Quantum Max Cut on a graph with 10 vertices and 21 edges, with weights

On 10 qubits, hᵢⱼ = (1 − SWAPᵢⱼ)/2 projects on a singlet. Bound the top eigenvalue λ of Σ w hᵢⱼ over the 21 edges:
w = 2 on 1–2, 2–7, 3–7, 3–9, 4–5, 4–7, 6–8, 6–10, 8–10
w = 1 on 1–6, 1–8, 2–3, 2–4, 3–4, 5–6, 5–10, 6–7, 7–8, 7–10, 8–9, 9–10

Bounds are rounded outwards (lower ones down, upper ones up). Percentages come from the printed bounds, and the share of λ that the matching achieves is rounded down.

Any state's score bounds λ from below. A maximum cut, {1,5,7,9,10} | {2,3,4,6,8}, misses 2–3, 2–4, 3–4, 5–10, 6–8, 7–10, 9–10, and scores 22/2 as a product state. Singlets on the matching 1–6, 2–7, 3–9, 4–5, 8–10 leave 1/4 on the other edges, and score 9 + 21/4 = 14.25.

From above, a star of d edges has Σh ≤ (d+1)/2, so the positive parts of 2⟨h⟩ − 1 form a fractional matching. Its dual, yᵢ + yⱼ ≥ w with y = 2 on {2,3,4} and 1 on {6,8,10} (0 elsewhere), gives λ ≤ (30 + 9)/2 = 19.5.

Squares of Hermitian operators are nonnegative, and expand by h² = h and {hᵢⱼ, hᵢₖ} = (hᵢⱼ + hᵢₖ − hⱼₖ)/2. Images are under the 6 symmetries generated by (3 4)(5 9)(6 8) and (1 5)(2 4)(8 10).
  (9 − 6h₁,₂ − 4(h₁,₆ + h₁,₈))² = 81 − 48h₁,₂ − 36(h₁,₆ + h₁,₈) − 12(h₂,₆ + h₂,₈) − 8h₆,₈, weight 6, 3 images
  (5 − 3(h₁,₂ + h₂,₇) − (h₂,₃ + h₂,₄))² = 25 − 13.5(h₁,₂ + h₂,₇) − 5.5(h₂,₃ + h₂,₄) − 1.5(h₁,₃ + h₁,₄ + h₃,₇ + h₄,₇) − 4.5h₁,₇ − 0.5h₃,₄, weight 20, 3 images
  (5 − (h₁,₆ + h₅,₆) − 2h₆,₇ − 3(h₆,₈ + h₆,₁₀))² = 25 − 4.5(h₁,₆ + h₅,₆ + h₈,₁₀) − 8h₆,₇ − 10.5(h₆,₈ + h₆,₁₀) − 0.5h₁,₅ − (h₁,₇ + h₅,₇) − 1.5(h₁,₈ + h₁,₁₀ + h₅,₈ + h₅,₁₀) − 3(h₇,₈ + h₇,₁₀), weight 11, 3 images
  (5 − 2(h₂,₇ + h₃,₇ + h₄,₇) − (h₆,₇ + h₇,₈ + h₇,₁₀))² ≤ 25 − 9(h₂,₇ + h₃,₇ + h₄,₇) − 5(h₆,₇ + h₇,₈ + h₇,₁₀) − 2(h₂,₃ + h₂,₄ + h₃,₄) − 0.5(h₆,₈ + h₆,₁₀ + h₈,₁₀) (non-edges dropped), weight 26
  (3 − 2(h₆,₈ + h₆,₁₀ + h₈,₁₀))² = 9 − 6(h₆,₈ + h₆,₁₀ + h₈,₁₀), weight 37
The weighted sum is ≥ 0, with constant 3×6×81 + 3×20×25 + 3×11×25 + 26×25 + 37×9 = 4766. Dropping non-edges, each coefficient of −h should reach 282w:
  1–2, 3–9, 4–5: 6×48 + 20×13.5 = 558, short by 6 each
  1–6, 1–8, 5–6, 5–10, 8–9, 9–10: 6×36 + 11×4.5 + 11×1.5 = 282
  2–3, 2–4, 3–4: 2×20×5.5 + 20×0.5 + 26×2 = 282
  2–7, 3–7, 4–7: 20×13.5 + 2×20×1.5 + 26×9 = 564
  6–7, 7–8, 7–10: 11×8 + 2×11×3 + 26×5 = 284
  6–8, 6–10, 8–10: 6×8 + 2×11×10.5 + 11×4.5 + 26×0.5 + 37×6 = 563.5, short by 0.5 each
Since h ≤ 1, λ ≤ (4766 + 19.5)/282 < 16.9699.

Diagonalization certifies 15.64205 ≤ λ ≤ 15.64206. Measured from the lower end, the stars are 25% off and these squares 8.5%. At level k of a hierarchy, a semidefinite program finds the best sum of squares of degree-k polynomials in Paulis or swaps:
  Pauli level 1 (12 moments): λ ≤ 19.4659, 24% off
  swap level 1 (132 moments): λ ≤ 15.8610, 1.4% off
  Pauli level 2 (132 moments, 0.1 s): λ ≤ 15.7139, 0.46% off
  swap level 1 plus products of two edges (650 moments, 2 s): λ ≤ 15.64206, <0.001% off

Uncertified ⟨h⟩ at swap level 1 (in brackets, one of several top eigenstates, symmetrized), for one edge of each symmetry class: 0.84 (0.89) on 1–2, 0.45 (0.39) on 1–6, 0.24 (0.23) on 2–3, 0.55 (0.51) on 2–7, 0.36 (0.40) on 6–7, 0.50 (0.50) on 6–8. The relaxation puts 7.509 on the 21 pairs within {1…5,7,9}, where a total spin ≥ 1/2 allows (7 − 1)(7 + 3)/8 = 7.5. That constraint alone gains almost nothing.

Total spin 5 scores 0. For each lower total spin S, the top eigenvalue, and its bound from swap level 1 with ⟨hS²⟩ = S(S+1)⟨h⟩ imposed:
  S = 4, irrep [9,1], dimension 10 − 1 = 9: x/2 ≈ 5.651, where x³ − 20x² + 116x − 200 = 0; bound 5.655
  S = 3, irrep [8,2], dimension 45 − 10 = 35: 9.452; bound 9.879
  S = 2, irrep [7,3], dimension 120 − 45 = 75: 12.211; bound 12.966
  S = 1, irrep [6,4], dimension 210 − 120 = 90: 14.529; bound 14.964
  S = 0, irrep [5,5], dimension 252 − 210 = 42: 15.642; bound 15.860
Only S = 0 has a bound reaching λ.

By the printed squares alone, the matching achieves 14.25/16.9699 ≥ 83.9% of λ.